The curvature of the energy in N for hard-core bosons on a graph of eight sites and 14 bonds

The bonds ⟨ij⟩ are 1–2, 1–3, 2–3, 2–4, 2–5, 2–6, 3–4, 3–5, 3–6, 5–6, 5–7, 5–8, 6–7, 6–8. N bosons, at most one to a site, have H = Σ [V nᵢnⱼ − t(bᵢ†bⱼ + bⱼ†bᵢ)]. With E(N) the lowest eigenvalue, is G = E(N + 1) + E(N − 1) − 2E(N) positive?
  (a) N = 6; t = 1; V = 2
  (b) N = 6; t = 2 on 2–3, 5–6 and 1 elsewhere; V = 1 on 2–3, 2–5, 2–6, 3–5, 3–6, 5–6 and −2 elsewhere

Bounds are rounded outwards (lower ones down, upper ones up). Percentages come from the rounded numbers as printed.

(a) Take N = 5. No off-diagonal element is positive, so by Perron–Frobenius some ground state is nonnegative and has every symmetry. Up to the site permutations (1 7 4 8)(2 5 3 6), (1 4) and (2 3), the amplitudes (with their weights) are ψ₁ on 11111000 (4), ψ₂ on 11110010 (4), ψ₃ on 11101100 (4), ψ₄ on 11101010 (16), ψ₅ on 11100011 (4), ψ₆ on 11011100 (4), ψ₇ on 11011010 (16), ψ₈ on 11010011 (4). The weight w counts the configurations that share an amplitude. H is symmetric for the squared norm Σ wψ², and ⟨H⟩ = Σ wψ(Hψ)/Σ wψ². On the amplitudes, H acts as
  (Hψ)₁ = 13ψ₁ − 2ψ₂ − 2ψ₆
  (Hψ)₂ = −2ψ₁ + 10ψ₂ − 4ψ₇
  (Hψ)₃ = 16ψ₃ − 4ψ₄ − 2ψ₆
  (Hψ)₄ = −ψ₃ + 9ψ₄ − ψ₅ − 2ψ₇
  (Hψ)₅ = −4ψ₄ + 6ψ₅ − 4ψ₇ − 2ψ₈
  (Hψ)₆ = −2ψ₁ − 2ψ₃ + 9ψ₆ − 4ψ₇
  (Hψ)₇ = −ψ₂ − 2ψ₄ − ψ₅ − ψ₆ + 6ψ₇ − ψ₈
  (Hψ)₈ = −2ψ₅ − 4ψ₇ + ψ₈
For any positive ψ, the lowest level is a weighted average of the entry-by-entry ratios Hψ/ψ, as the overlap of ψ with that nonnegative ground state shows. So the least ratio is a lower bound (Barta), while ⟨H⟩ is an upper bound. ψ = (2, 4, 2, 4, 18, 5, 10, 36) gives Hψ = (8, −4, 6, −4, −20, −3, −11, −40), with ratios of about 4, −1, 3, −1, −1.11, −0.6, −1.1, −1.11. The least gives E(5) ≥ −10/9 ≥ −1.1112, and ⟨H⟩ = (64 − 64 + 48 − 256 − 1440 − 60 − 1760 − 5760)/(16 + 64 + 16 + 256 + 1296 + 100 + 1600 + 5184) = −769/711 ≤ −1.0815.

Take N = 6. The amplitudes (with their weights) are ψ₁ on 11111100 (2), ψ₂ on 11111010 (8), ψ₃ on 11110011 (2), ψ₄ on 11101110 (4), ψ₅ on 11101011 (8), ψ₆ on 11011011 (4). Now
  (Hψ)₁ = 20ψ₁ − 4ψ₂
  (Hψ)₂ = −ψ₁ + 15ψ₂ − ψ₃ − 2ψ₅
  (Hψ)₃ = −4ψ₂ + 10ψ₃ − 4ψ₆
  (Hψ)₄ = 20ψ₄ − 4ψ₅
  (Hψ)₅ = −2ψ₂ − 2ψ₄ + 13ψ₅ − 2ψ₆
  (Hψ)₆ = −2ψ₃ − 4ψ₅ + 8ψ₆
ψ = (2, 6, 32, 3, 11, 35) gives Hψ = (16, 34, 156, 16, 55, 172), with ratios of about 8, 5.67, 4.875, 5.33, 5, 4.91. The least gives E(6) ≥ 39/8 = 4.875, and ⟨H⟩ = (64 + 1632 + 9984 + 192 + 4840 + 24080)/(8 + 288 + 2048 + 36 + 968 + 4900) = 5099/1031 ≤ 4.9457.

Take N = 7. The amplitudes (with their weights) are ψ₁ on 11111110 (4), ψ₂ on 11111011 (4). Now
  (Hψ)₁ = 24ψ₁ − 2ψ₂
  (Hψ)₂ = −2ψ₁ + 15ψ₂
ψ = (3, 14) gives Hψ = (44, 204), with ratios of about 14.67, 14.57. The least gives E(7) ≥ 102/7 ≥ 14.5714, and ⟨H⟩ = (528 + 11424)/(36 + 784) = 2988/205 ≤ 14.5757.

Hence G ≥ 14.5714 − 1.1112 − 2·4.9457 = 3.5688 and G ≤ 14.5757 − 1.0815 − 2·4.875 = 3.7442, a range of 4.9% of the uncertified numerical value 3.602. So G > 0, and at any chemical potential μ strictly between 6.0569 and 9.6257, E − μN is lower at N = 6 than at 5 or 7.

(b) Take N = 5. Up to the site permutations (1 7 4 8)(2 5 3 6), (1 4) and (2 3), the amplitudes (with their weights) are ψ₁ on 11111000 (4), ψ₂ on 11110010 (4), ψ₃ on 11101100 (4), ψ₄ on 11101010 (16), ψ₅ on 11100011 (4), ψ₆ on 11011100 (4), ψ₇ on 11011010 (16), ψ₈ on 11010011 (4). Now
  (Hψ)₁ = −7ψ₁ − 2ψ₂ − 2ψ₆
  (Hψ)₂ = −2ψ₁ − 7ψ₂ − 4ψ₇
  (Hψ)₃ = 2ψ₃ − 4ψ₄ − 2ψ₆
  (Hψ)₄ = −ψ₃ − 7ψ₄ − ψ₅ − 2ψ₇
  (Hψ)₅ = −4ψ₄ − 3ψ₅ − 4ψ₇ − 2ψ₈
  (Hψ)₆ = −2ψ₁ − 2ψ₃ − 3ψ₆ − 4ψ₇
  (Hψ)₇ = −ψ₂ − 2ψ₄ − ψ₅ − ψ₆ − 9ψ₇ − ψ₈
  (Hψ)₈ = −2ψ₅ − 4ψ₇ − 8ψ₈
ψ = (16, 28, 7, 17, 28, 19, 35, 38) gives Hψ = (−206, −368, −92, −224, −368, −243, −462, −500), with ratios of about −12.875, −13.14, −13.14, −13.18, −13.14, −12.79, −13.2, −13.16. The least gives E(5) ≥ −66/5 = −13.2, and ⟨H⟩ = (−13184 − 41216 − 2576 − 60928 − 41216 − 18468 − 258720 − 76000)/(1024 + 3136 + 196 + 4624 + 3136 + 1444 + 19600 + 5776) ≤ −13.1576.

Take N = 6. The amplitudes (with their weights) are ψ₁ on 11111100 (2), ψ₂ on 11111010 (8), ψ₃ on 11110011 (2), ψ₄ on 11101110 (4), ψ₅ on 11101011 (8), ψ₆ on 11011011 (4). Now
  (Hψ)₁ = −2ψ₁ − 4ψ₂
  (Hψ)₂ = −ψ₁ − 9ψ₂ − ψ₃ − 2ψ₅
  (Hψ)₃ = −4ψ₂ − 7ψ₃ − 4ψ₆
  (Hψ)₄ = −2ψ₄ − 4ψ₅
  (Hψ)₅ = −2ψ₂ − 2ψ₄ − 7ψ₅ − 2ψ₆
  (Hψ)₆ = −2ψ₃ − 4ψ₅ − 11ψ₆
ψ = (4, 12, 27, 5, 15, 36) gives Hψ = (−56, −169, −381, −70, −211, −510), with ratios of about −14, −14.08, −14.11, −14, −14.07, −14.17. The least gives E(6) ≥ −85/6 ≥ −14.1667, and ⟨H⟩ = (−448 − 16224 − 20574 − 1400 − 25320 − 73440)/(32 + 1152 + 1458 + 100 + 1800 + 5184) ≤ −14.1276.

Take N = 7. The amplitudes (with their weights) are ψ₁ on 11111110 (4), ψ₂ on 11111011 (4). Now
  (Hψ)₁ = −6ψ₁ − 2ψ₂
  (Hψ)₂ = −2ψ₁ − 13ψ₂
ψ = (4, 15) gives Hψ = (−54, −203), with ratios of about −13.5, −13.53. The least gives E(7) ≥ −203/15 ≥ −13.5334, and ⟨H⟩ = (−864 − 12180)/(64 + 900) = −3261/241 ≤ −13.5311.

Hence G ≥ −13.5334 − 13.2 − 2·(−14.1276) = 1.5218 and G ≤ −13.5311 − 13.1576 − 2·(−14.1667) = 1.6447, a range of 7.8% of the numerical value 1.566. So G > 0, and at any chemical potential μ strictly between −0.9276 and 0.5942, E − μN is lower at N = 6 than at 5 or 7.